The 0–0 Franck–Condon factor for ²⁰⁸Pb³⁵Cl → ²⁰⁸Pb³⁵Cl⁺

In the photoionization of ²⁰⁸Pb³⁵Cl, each electronic state has a vibrational Hamiltonian H = −B d²/dρ² + V on ρ = r/rₑ > 0, where r is the bond length and z = 1 − 1/ρ. In cm⁻¹, for the reduced mass 29.936 u, without rotation or electron spin:

²⁰⁸Pb³⁵Cl (²Π): rₑ = 2.469 Å, B = 0.09238, V = 274500z² − 349000z³ − 200000z⁴ − 1317000z⁵ + 20000000z⁶, fitted to CCSD(T)/def2-TZVPP energies from 2.27 to 2.81 Å.
²⁰⁸Pb³⁵Cl⁺ (¹Σ⁺): rₑ = 2.358 Å, B = 0.1013, V = 376200z² − 426000z³ − 437000z⁴ − 1455000z⁵ + 27000000z⁶, fitted to CCSD(T)/def2-TZVPP energies from 2.16 to 2.68 Å.

Outside those ranges each V is only made to keep a single well. These rounded numbers define the problem. Use energy bounds to enclose q, the squared overlap in r of the two exact ground states. All claims are about this model, not about experiment.

Bounds, including any figure marked "at least", are rounded outwards (lower ones down, upper ones up), with Eckart's ε − L and α rounded up, and β − L down. Percentages, ratios and ⟨V⟩ (as ε less the kinetic energy) come from the printed numbers, but ε − L for several functions does not.

If a trial state has energy ε, and L ≤ E₀ and ε < β ≤ E₁, then Eckart's inequality limits its angle α from the ground state: sin²α ≤ (ε − L)/(β − L), in radians. A better L is Temple's, ε − σ²/(β − ε), where σ² is the energy variance. Kratzer's potential D(z − η)² supplies a first L, and β, through its levels D(1 − η)²(1 − g/n²), with g = D/B and n = v + ½ + √(g + ¼).

For ²⁰⁸Pb³⁵Cl, V ≥ 217970z² (g = 2359500) gives L = 141.8, and V ≥ 218000z² − 1 gives β = 424.1. The state ρ^1721.96 exp(−1720ρ) has kinetic energy 0.09238·1720²/3442.92 = 79.3794 and ⟨V⟩ ≈ 79.6307, so ε ≤ 159.0101. Then sin²α ≤ 17.3/282.3, and α ≤ 0.251. Its energy variance is 18.32, so Temple's bound is L = 158.9409, which gives sin²α ≤ 0.0692/265.1 and α ≤ 0.0162. On a grid, uncertified, α = 0.0045.

For ²⁰⁸Pb³⁵Cl⁺, V ≥ 304680z² (g = 3007700) gives L = 175.6, and V ≥ 304000z² gives β = 525.7. The state ρ^1924.85 exp(−1923ρ) has kinetic energy 0.1013·1923²/3848.7 = 97.3316 and ⟨V⟩ ≈ 97.6210, so ε ≤ 194.9526. Then sin²α ≤ 19.4/350.1, and α ≤ 0.238. Its energy variance is 19.43, so Temple's bound is L = 194.8938, which gives sin²α ≤ 0.0588/330.8 and α ≤ 0.0134. On a grid, uncertified, α = 0.0038.

In r the trial states decay as exp(−696.63832r) and exp(−815.52163r), and peak at 2.4718 and 2.3603 Å. With I(n, k) = Γ(n)/kⁿ their overlap is

I(3647.81, 1512.15995)/√(I(3444.92, 1393.27664)·I(3850.7, 1631.04326)) ≈ 0.37893 ≈ cos 1.18216.

Angles between states obey the triangle inequality, so with Temple's bounds the exact states are 1.18216 ± 0.0296 apart, and 0.123 ≤ q ≤ 0.165. The table's later rows mix in neighbouring powers of ρ, equally on both sides, and θ is the angle between the two trial states.

functions | L from | ε − L of ²⁰⁸Pb³⁵Cl | α of ²⁰⁸Pb³⁵Cl | ε − L of ²⁰⁸Pb³⁵Cl⁺ | α of ²⁰⁸Pb³⁵Cl⁺ | θ | q | width/0.1436010 | time
1 | Kratzer | 17.3 | 0.251 | 19.4 | 0.238 | 1.1822 | [0.00, 0.60] | 418% | –
1 | Temple | 0.0692 | 0.0162 | 0.0588 | 0.0134 | 1.18216 | [0.123, 0.165] | 29% | 8 ms
3 | Temple | 0.0690 | 0.0162 | 0.0586 | 0.0134 | 1.18225 | [0.123, 0.165] | 29% | 9 ms
5 | Temple | 2.12×10⁻⁵ | 0.000283 | 1.24×10⁻⁵ | 0.000194 | 1.1821526 | [0.14325, 0.14393] | 0.47% | 10 ms
7 | Temple | 2.38×10⁻⁷ | 3.00×10⁻⁵ | 2.18×10⁻⁷ | 2.57×10⁻⁵ | 1.18214461 | [0.143557, 0.143636] | 0.055% | 20 ms
9 | Temple | 4.49×10⁻⁹ | 4.12×10⁻⁶ | 1.64×10⁻⁹ | 2.23×10⁻⁶ | 1.182144266 | [0.1435920, 0.1436010] | 0.0063% | 30 ms

Three functions gain almost nothing over one. From 1 to 9 functions the sum of Temple's two gaps shrinks 2.1×10⁷-fold, but that of the angles, which go as their square roots, only 4700-fold. In the last row ²⁰⁸Pb³⁵Cl contributes 65% of the total. Harmonic states exp(−a(r − rₑ)²/2), with a₁ = 282.774 and a₂ = 346.591 Å⁻² and centres 0.111 Å apart, would give q = [2√(a₁a₂)/(a₁ + a₂)]·exp(−0.111²a₁a₂/(a₁ + a₂)) ≈ 0.14605, too high by at least 0.0024. In the Franck–Condon approximation, at least 85.6% of the transitions leave ²⁰⁸Pb³⁵Cl⁺ vibrationally excited. The nine functions put the zero-point energies in [158.99094, 158.99095] and [194.93597, 194.93598], so it changes by an amount in [35.94502, 35.94504] cm⁻¹.

Gaps and ratios use the printed bounds unless stated. Intermediate decimals and uncertified values are each rounded from full precision.